The transverse-field Ising model on a triangulated polyhedron with 12 vertices, at Γ = 4

With Pauli matrices on 12 sites, H = C − Γ Σ Xᵢ and C = Σ J ZᵢZⱼ over 30 bonds:
J = 1 on the path 1–2–…–12, 1–3, 1–4, 1–5, 2–5, 2–6, 2–7, 3–7, 3–8, 3–9, 4–9, 4–10, 5–10, 5–12, 6–11, 6–12, 7–11, 8–11, 9–11, 10–12
Bound the lowest energy E₀.

Bounds are rounded outwards (lower ones down, upper ones up), and the values g(b) are rounded down before they are summed. Errors come from the printed bounds.

C is least, −10, in 84 configurations, such as {1,3,6,8,10} down, which frustrates 1–3, 2–5, 2–7, 3–8, 4–5, 4–9, 5–12, 7–11, 9–11, 11–12. So −10 − 12×4 = −58 ≤ E₀ ≤ −48, the energy with every X = 1. Give each site half of its bonds' energy, of size at most ½Σ|J|. Xᵢ anticommutes with that, so E₀ ≥ −3×√(4² + 2²) − 6×√(4² + 2.5²) − 3×√(4² + 3²) ≥ −56.719. That ignores frustration. Sharing out only 0.55C, and bounding the rest by C's minimum, E₀ ≥ −0.45×10 − 3×√(4² + 1.1²) − 6×√(4² + 1.375²) − 3×√(4² + 1.65²) ≥ −55.305.

No off-diagonal element is positive, so E₀ ≥ min Hψ/ψ over configurations, for any ψ > 0 (Barta). Take ψ = r^(C/2) with r = 0.901. If flipping site i raises C by 2bᵢ, then Hψ/ψ = Σ g(bᵢ) with g(b) = −b/2 − 4×0.901ᵇ, which is at least −5.14 at b = 6, −4.876 at 5, −4.637 at 4, −4.426 at 3, −4.248 at 2, −4.104 at 1, −4 at 0, −3.94 at −1, −3.928 at −2, −3.969 at −3, −4.07 at −4, −4.237 at −5, −4.477 at −6. The worst configuration at each value of C:
C | configurations | down spins of the worst | Hψ/ψ
−10 | 84 | {1,3,6,8,10} | 2g(5) + 3g(2) + 4g(1) + 3g(0) ≥ −50.912
−8 | 228 | {2,3,5,11} | g(6) + 2g(4) + g(2) + 3g(1) + 2g(0) + 3g(−1) ≥ −50.794
−6 | 394 | {3,5,11} | 3g(6) + 3g(0) + 6g(−1) ≥ −51.06
−4 | 612 | {2,4,6,8} | g(5) + g(4) + 2g(3) + g(1) + 3g(0) + g(−1) + 2g(−2) + g(−3) ≥ −50.234
−2 | 648 | {5,7,9} | g(6) + 2g(5) + g(0) + 4g(−1) + 4g(−2) ≥ −50.364
0 | 580 | {3,5,6} | g(6) + g(4) + g(3) + g(1) + 2g(0) + 2g(−1) + g(−2) + 2g(−3) + g(−4) ≥ −50.123
2 | 498 | {2,4,8} | 2g(5) + g(4) + 2g(0) + 2g(−1) + g(−2) + 2g(−3) + 2g(−4) ≥ −50.275
4 | 324 | {1,6,8} | g(5) + 2g(4) + 2g(−1) + 4g(−2) + 2g(−3) + g(−5) ≥ −49.917
6 | 254 | {3,5} | 2g(6) + g(0) + 2g(−1) + 2g(−2) + 4g(−3) + g(−6) ≥ −50.369
8 | 204 | {3,6} | g(6) + g(5) + 2g(−1) + 3g(−2) + 2g(−3) + 2g(−4) + g(−5) ≥ −49.995
10 | 126 | {2,4} | 2g(5) + g(0) + 2g(−2) + 4g(−3) + 2g(−4) + g(−6) ≥ −50.101
12 | 76 | {1,6} | g(5) + g(4) + g(−1) + 2g(−2) + 2g(−3) + 3g(−4) + 2g(−5) ≥ −49.931
14 | 30 | {1,8} | 2g(4) + g(−2) + 4g(−3) + 3g(−4) + 2g(−5) ≥ −49.762
16 | 12 | {1,2} | g(3) + g(2) + 2g(−2) + 3g(−3) + 2g(−4) + 2g(−5) + g(−6) ≥ −49.528
18 | 6 | {3} | g(6) + 2g(−2) + 4g(−3) + g(−4) + 2g(−5) + 2g(−6) ≥ −50.37
20 | 12 | {2} | g(5) + g(−2) + 2g(−3) + 4g(−4) + 3g(−5) + g(−6) ≥ −50.21
22 | 6 | {1} | g(4) + 2g(−3) + 4g(−4) + 4g(−5) + g(−6) ≥ −50.28
30 | 2 | {} | 3g(−4) + 6g(−5) + 3g(−6) ≥ −51.063
So Barta's bound is E₀ ≥ −51.063.

The eigenvector certifies −49.54346 ≤ E₀ ≤ −49.54345. It has mean X ≈ 0.97, and weight ≈ 0.059 on the 84 minima of C. Optimized Barta and Rayleigh bounds, with sizes counted after symmetry, and errors from that upper end relative to the 1.54345 that it gains below −48:
  log ψ ∝ C (1 parameter): −51.058 (98.1%) and −49.529 (0.94%)
  a weight per bond (4 parameters): −50.920 (89%) and −49.529 (0.94%)
  + ZᵢZⱼ at distance 2 (10 parameters): −49.742 (13%) and −49.54298 (0.030%)
  + all ZᵢZⱼ (11 parameters): −49.669 (8.1%) and −49.54333 (<0.01%)
  + any function of each bᵢ (20 parameters): −49.570 (1.7%) and −49.54344 (<0.01%)
Minimizing ⟨H⟩ subject only to ⟨O†O⟩ ≥ 0 needs no enumeration. It gives −49.577 (2.2%; 36 moments) with O spanned by 1 and single Paulis, −49.577 (2.2%; 97 moments) with bond ZZ too and −49.54428 (0.054%; 749 moments, 2 s) with all bond strings.

The two simple lower bounds at other fields, each retuned, with wC shared out among the sites and the rest bounded by C's minimum:
Γ | w | anticommutation ≥ | r | Barta ≥ | E₀ ≤
0.25 | 0.05 | −12.86 | 0.6 | −11.66 | −10.92
1 | 0.15 | −21.33 | 0.76 | −18.28 | −16.43
3 | 0.4 | −43.99 | 0.878 | −39.63 | −37.95
10 | 1 | −123.77 | 0.9545 | −121.55 | −120.68